Grand potential of free fermions on a three-dimensional net with coordination 2, 3, 5 and 6 at T = 1/2

The infinite net has sites A, B, C and D in each cell (r₁,r₂,r₃). The bonds are A–B, A–C(0,−1,0), A–D, A–D(−1,0,0), A–D(0,0,−1), A–D(−1,0,−1), B–C, C–D and their translates, where a bare letter means cell 0. Spinless fermions hop with the one-particle matrix h, whose elements are −1 on every bond, with site energies 2 on A and 0 on B, C, D measured from the chemical potential. With Boltzmann's constant 1, bound W = 1/4 − T ln 2 − Ω, where Ω is the grand potential per site.

Bounds are rounded outwards (lower ones down, upper ones up), and the gaps between them come from the printed numbers.

Over h's eigenvalues ε, Ω = ⟨ε⟩/2 − T⟨ln 2cosh(ε/2T)⟩. So W is the mean of g(x) = (1/2) ln cosh(√x) over the spectrum of x = h². As a sum of T ln(1 + x/ν²) over Matsubara frequencies ν, g has derivatives of alternating sign. The absolute entries of h map the site weights (3, 1, 1, 2) to (16, 4, 6, 13), at most 13/2 times as much, so x ≤ 169/4.

Summing the squares in a row of hᵏ gives the diagonal of h²ᵏ.
At A, h²: 2² + 6×1² = 10; h⁴: 10² + 11×2² + 9×1² = 153; h⁶: 32² + 17² + 3×16² + 2×12² + 4×8² + 5×4² + 10×3² + 14×2² + 17×1² = 2868.
At B, h²: 2×1² = 2; h⁴: 3×2² + 5×1² = 17; h⁶: 12² + 5² + 2×3² + 10×2² + 13×1² = 240; h⁸: 36² + 25² + 2×19² + 18² + 17² + 2×14² + 2×10² + 2×8² + 2×6² + 2×5² + 5×4² + 12×3² + 21×2² + 17×1² = 4387.
At C, h²: 3×1² = 3; h⁴: 3² + 2×2² + 8×1² = 25; h⁶: 12² + 8² + 5² + 4² + 2×3² + 18×2² + 16×1² = 355; h⁸: 36² + 31² + 25² + 2×20² + 2×19² + 3×18² + 14² + 12² + 4×8² + 3×6² + 6×5² + 11×4² + 16×3² + 21×2² + 19×1² = 6653.
At D, h²: 5×1² = 5; h⁴: 5² + 9×2² + 12×1² = 73; h⁶: 17² + 3×16² + 2×8² + 4×4² + 10×3² + 16×2² + 20×1² = 1423; h⁸: 73² + 56² + 3×54² + 4×41² + 3×25² + 2×24² + 3×19² + 4×18² + 17² + 9×12² + 6×6² + 5×5² + 19×4² + 15×3² + 24×2² + 17×1² = 31821.

For k = 0, 1, …, the moments mₖ = ⟨xᵏ⟩ begin 1, 5, 67, 2443/2, 26137, 614625, 30641483/2, 793512653/2. The means of (169/4 − x)xᵏ begin 149/4, 577/4, 6437/4, 203771/8, 1958653/4, 42588659/4.

A Gauss, Radau or Lobatto rule replaces the spectrum by a few weighted nodes with the same moments up to order K, fixing none, one or both ends of x's range as nodes. The others are the roots of a polynomial that is orthogonal under the weight which vanishes at those ends. The rule integrates a Hermite interpolant of g, whose remainder has one sign, so rules with a node at 0 give lower bounds and the others upper bounds.
K = 1: Lobatto gives (149/169) g(0) + (20/169) g(169/4), so W ≥ 0.343.
   Gauss gives g(5), so W ≤ 0.778.
K = 2: Radau gives (42/67) g(0) + (25/67) g(67/5), so W ≥ 0.553.
   Radau gives 0.9706 g(577/149) + 0.02938 g(169/4) ≈ 0.6280 + 0.0853, so W ≤ 0.714.
K = 3: Lobatto gives 0.5756 g(0) + 0.41584 g(6437/577) + 0.0085407 g(169/4) ≈ 0 + 0.5506 + 0.0248, so W ≥ 0.575.
   Gauss, from the roots of 28x² − 591x + 1079, gives 0.8254 g(2.019) + 0.1746 g(19.09) ≈ 0.324 + 0.321, so W ≤ 0.645.
K = 4: Radau, from the roots of 2158x² − 65126x + 345489, gives 0.4760 g(0) + 0.4388 g(6.868) + 0.08521 g(23.31) ≈ 0 + 0.424 + 0.176, so W ≥ 0.600.
   Radau, from the roots of 417456x² − 7644527x + 11568643, gives 0.7826 g(1.665) + 0.2144 g(16.65) + 0.003033 g(169/4) ≈ 0.2622 + 0.3631 + 0.0088, so W ≤ 0.635.
K = 5: Lobatto, from the roots of x² − 27.333x + 128.35, gives 0.4513 g(0) + 0.43913 g(6.023) + 0.10855 g(21.31) + 0.00099632 g(169/4) ≈ 0 + 0.388 + 0.213 + 0.003, so W ≥ 0.604.
   Gauss, from the roots of 328890x³ − 12322126x² + 103239582x − 92354603, gives 0.670857 g(1.01395) + 0.277532 g(10.7935) + 0.05161 g(25.66) ≈ 0.14728 + 0.35990 + 0.11283, so W ≤ 0.621.

Gaps are relative to the last row's midpoint, W ≈ 0.614, and some odd K are skipped.
K | W ≥ | W ≤ | gap/W
6 | 0.6103 | 0.6182 | 1.3%
7 | 0.6114 | 0.6157 | 0.70%
8 | 0.6130 | 0.6152 | 0.36%
10 | 0.61366 | 0.61426 | 0.098%
12 | 0.61384 | 0.61401 | 0.028%
14 | 0.613899 | 0.613948 | 0.0080%
These rules and 14 exact moments took 0.4 s. The high-temperature series begins 5/4 − 67/24 + 2443/180 − 444329/5040 ≈ −76.13, with growing terms. At K = 8, knowing only x ≤ 169/2 gives W ≤ 0.6154, and having no ceiling W ≤ 0.6157, which multiply the gap by 1.1 and 1.2.

Now reverse the hopping's sign on the A–C(0,−1,0) and C–D bonds.
At A, h²: 2² + 6×1² = 10; h⁴: 10² + 10×2² + 9×1² = 149; h⁶: 32² + 3×16² + 15² + 12² + 10² + 4×8² + 4×4² + 8×3² + 11×2² + 19×1² = 2716.
At B, h²: 2×1² = 2; h⁴: 2×2² + 5×1² = 13; h⁶: 10² + 3² + 9×2² + 15×1² = 160.
At C, h²: 3×1² = 3; h⁴: 3² + 2² + 8×1² = 21; h⁶: 12² + 6² + 3² + 15×2² + 18×1² = 267.
At D, h²: 5×1² = 5; h⁴: 5² + 8×2² + 12×1² = 69; h⁶: 3×16² + 15² + 8² + 6² + 4×4² + 8×3² + 15×2² + 22×1² = 1311.
The moments become 1, 5, 63, 2227/2, 23161, 528595, …, first differing at m₂. With the same K for both models, it takes K = 5 to prove that this lowers Ω, by W ≥ 0.623 against the old bound, W ≤ 0.621.